Exact dimer ground states of the spin-(3/2, 3/2, ½) diamond chain

Each cell n ∈ ℤ has spins aₙ, bₙ and cₙ of lengths 3/2, 3/2 and ½ (ħ = 1), in that order. With Tₙ = aₙ + bₙ,

H = D + λV, D = Σₙ 0.5 Tₙ², V = Σₙ [cₙ·Tₙ₊₁ + cₙ·Tₙ].

Singlets on these dimers have energy 0. Bracket the range −λ₋ ≤ λ ≤ λ₊ in which no state is lower.

If C is a spin, or a sum of spins, outside a dimer of total spin T, and has length at most ℓ, then −r T²/2 ≤ C·T ≤ ℓ T²/2, with r = 1 for ℓ = ½ and ℓ + 1 otherwise, the triplet being the worst case. H ≥ 0 as long as each dimer's term in D pays for its terms in λV.

For λ > 0, the terms of V, grouped by dimer, obey (cₙ₋₁ + cₙ)·Tₙ ≥ −2 Tₙ²/2, so λ₊ ≥ 1/2.

Any state with ⟨λV⟩ < 0 wins once |λ| > ⟨D⟩/|⟨V⟩|. Trial states that gained little or nothing are left out. As a product state that repeats every two cells, couple a₁ with b₁ to a singlet, so that ⟨a₁·b₁⟩ = −15/4; couple a₂ + c₂ (spin 2) with b₂ to total spin ½, pointing down, so that ⟨a₂·b₂⟩ = −27/8, ⟨b₂·c₂⟩ = −9/8, ⟨aᶻ₂⟩ = −3/4, ⟨cᶻ₂⟩ = −1/4 and ⟨bᶻ₂⟩ = 1/2; point c₁ up. Per cell this has ⟨D⟩ = 3/16 and ⟨V⟩ = −1/4, so λ₊ ≤ 3/4. The best state of a finite run, with singlets and unpolarized lone spins elsewhere, gives λ₊ ≤ 1/2 on c₁…c₂ (total spin 0). So λ₊ = 1/2 exactly. The upper bound comes from the finite run c₁…c₂, by a separate certificate that is not printed.

For λ < 0, the terms of −V, grouped by dimer, obey −(cₙ₋₁ + cₙ)·Tₙ ≥ −Tₙ²/2, so λ₋ ≥ 1.

As a product state that repeats every cell, point a₁, b₁, c₁ up. Per cell this has ⟨D⟩ = 6 and ⟨V⟩ = 3, so λ₋ ≤ 2. Finite runs give λ₋ ≤ 1 on c₁…c₂ (total spin 2). So λ₋ = 1 exactly. The upper bound comes from the finite run c₁…c₂, by a separate certificate that is not printed.